Glauber dynamics of the Ising model with mixed couplings on the stack of honeycomb layers

Every site of the stack of honeycomb layers (each site has 3 in-plane bonds and 2 interlayer bonds) has a spin + or −. A configuration's weight has a factor 4/3 per in-plane bond with equal spins and 2/3 per interlayer bond with equal spins. At rate 1 each site is redrawn given the rest. Bound the generator's least nonzero decay rate Δ, for all large periodic systems whose sides are multiples of 6 cells.

All bounds and ranges are rounded outwards (lower limits down, upper ones up). The percentage width comes from the printed bounds.

Dobrushin's bound. A one-site difference between two coupled copies heals at rate 1. It spreads to a neighbour no faster than its influence, the total variation by which it changes that neighbour's law. So Δ ≥ 1 − Σ influence. Throughout, outside neighbours are treated as independent, even if shared or adjacent, which only adds cases. A site's law, as one neighbour (the partner) changes, with one row for each value of its odds:
other neighbours | odds +:− without the partner | P(+) if the partner is +, − | influence (decimals rounded up)
in-plane bond (largest only):
in-plane ++, interlayer ++ | 64:81 | 256/499, 16/43 | 0.1410
in-plane ++, interlayer +− | 16:9 | 64/91, 4/7 | 12/91
in-plane ++, interlayer −− | 4:1 | 16/19, 3/4 | 7/76
in-plane +−, interlayer ++ | 4:9 | 16/43, 1/4 | 21/172
in-plane +−, interlayer +− | 1:1 | 4/7, 3/7 | 1/7
in-plane +−, interlayer −− | 9:4 | 3/4, 27/43 | 21/172
in-plane −−, interlayer +− | 9:16 | 3/7, 27/91 | 12/91
in-plane −−, interlayer −− | 81:64 | 27/43, 243/499 | 0.1410
interlayer bond:
in-plane +++, interlayer + | 128:81 | 256/499, 64/91 | 0.1903
in-plane +++, interlayer − | 32:9 | 64/91, 16/19 | 240/1729
in-plane ++−, interlayer + | 8:9 | 16/43, 4/7 | 60/301
in-plane ++−, interlayer − | 2:1 | 4/7, 3/4 | 5/28
in-plane +−−, interlayer + | 1:2 | 1/4, 3/7 | 5/28
in-plane +−−, interlayer − | 9:8 | 3/7, 27/43 | 60/301
in-plane −−−, interlayer + | 9:32 | 3/19, 27/91 | 240/1729
in-plane −−−, interlayer − | 81:128 | 27/91, 243/499 | 0.1903
Here 1 − (3·1/7 + 2·60/301) gives Δ ≥ 52/301.

Pairs. Minus the generator is a sum H of projectors hₓ = 1 − (conditional average over site x), which commute unless adjacent, so H² ≥ H + Σ{h,h′} over bonds. Also {h,h′} ≥ −c(h + h′), with c the two sites' maximal correlation given the rest. The largest distinct values:
bond | their odds without each other | joint weights | c²
in-plane | 1:1, 1:1 | [[4,3], [3,4]] | 7²/(7·7·7·7) = 1/49
interlayer | 8:9, 8:9 | [[64,108], [108,81]] | 6480²/(172·189·172·189) = 3600/90601
So the largest c on each bond equals the largest influence, and this gains nothing on Dobrushin.

The coefficient of h may depend on the other sites, which h leaves alone. An exact check shows {h,h′} + ah + a′h′ ≥ 0 with these a, listed by the site's odds without its partner, for partner +, −:
interlayer bond: 128:81 → 0.176, 0.216; 32:9 → 0.119, 0.228; 81:128 → 0.216, 0.176; 8:9 → 0.201, 0.199; 9:8 → 0.199, 0.201; 9:32 → 0.228, 0.119; 2:1 → 0.167, 0.206; 1:2 → 0.206, 0.167
in-plane bond: 64:81 → 0.141, 0.141; 81:64 → 0.141, 0.141; 16:9 → 0.147, 0.125; 4:1 → 0.107, 0.09; 4:9 → 0.117, 0.138; 9:4 → 0.138, 0.117; 9:16 → 0.125, 0.147; 1:1 → 0.143, 0.143; 1:4 → 0.09, 0.107
Over its bonds, a site's a add up, for example, to 0.216 + 0.119 + 3·0.147 = 0.776 amid in-plane +++, interlayer +−; 2·0.201 + 0.141 + 2·0.117 = 0.777 amid in-plane ++−, interlayer ++; 0.199 + 0.167 + 0.125 + 2·0.143 = 0.777 amid in-plane ++−, interlayer +−; 2·0.206 + 0.09 + 2·0.138 = 0.778 amid in-plane ++−, interlayer −−; 2·0.206 + 2·0.138 + 0.09 = 0.778 amid in-plane +−−, interlayer ++; 0.199 + 0.167 + 0.125 + 2·0.143 = 0.777 amid in-plane +−−, interlayer +−; 2·0.201 + 0.141 + 2·0.117 = 0.777 amid in-plane +−−, interlayer −−. The largest possible sum is 0.778, so Δ ≥ 0.222.

Clusters. A semidefinite program shares the products in H² among the bonds and the connected sets of k sites, so that each set's Σb{h,h′} + Σah is ≥ 0 for every boundary. Then Δ ≥ 1 − Σa, summed over the sets that contain a site.
k | shapes | boundary cases | Δ ≥ (each a constant) | Δ ≥ (each a depends on the neighbours) | unknowns in the latter | seconds
2 | 2 | 81 | 0.172 | 0.225 | 34 | 0.05
3 | 3 | 927 | 0.191 | 0.236 | 163 | 1
Without the positive products of non-neighbours, k = 3 gives 0.234.

Upper bound. Δ ≤ ⟨H²⟩/⟨H⟩ for any test function. Take Σεₓuₓ, with u = 1, −1 on +, − and ε changing sign across interlayer bonds only. With dₓ = hₓuₓ, the ratio is 1 + 2Σ_bonds Re(ε*ε′)⟨dd′⟩/Σ_sites |ε|²⟨d²⟩. Each average lies between its extremes over all boundary conditions of a surrounding patch:
patch | ⟨d²⟩ | ⟨dd′⟩ in-plane | ⟨dd′⟩ interlayer | Δ ≤
10 sites (0.03 s) | 0.774 to 0.891 | −0.119 to −0.088 | 0.13 to 0.167 | 0.412
14 sites (0.04 s) | 0.797 to 0.879 | −0.116 to −0.092 | 0.136 to 0.163 | 0.377
20 sites (0.6 s) | 0.819 to 0.873 | −0.113 to −0.097 | 0.141 to 0.16 | 0.344
Per cell, the last is 1 + (−6·0.097 − 4·0.141)/(2·0.873). So 0.236 ≤ Δ ≤ 0.344, a width of 31% of the upper bound.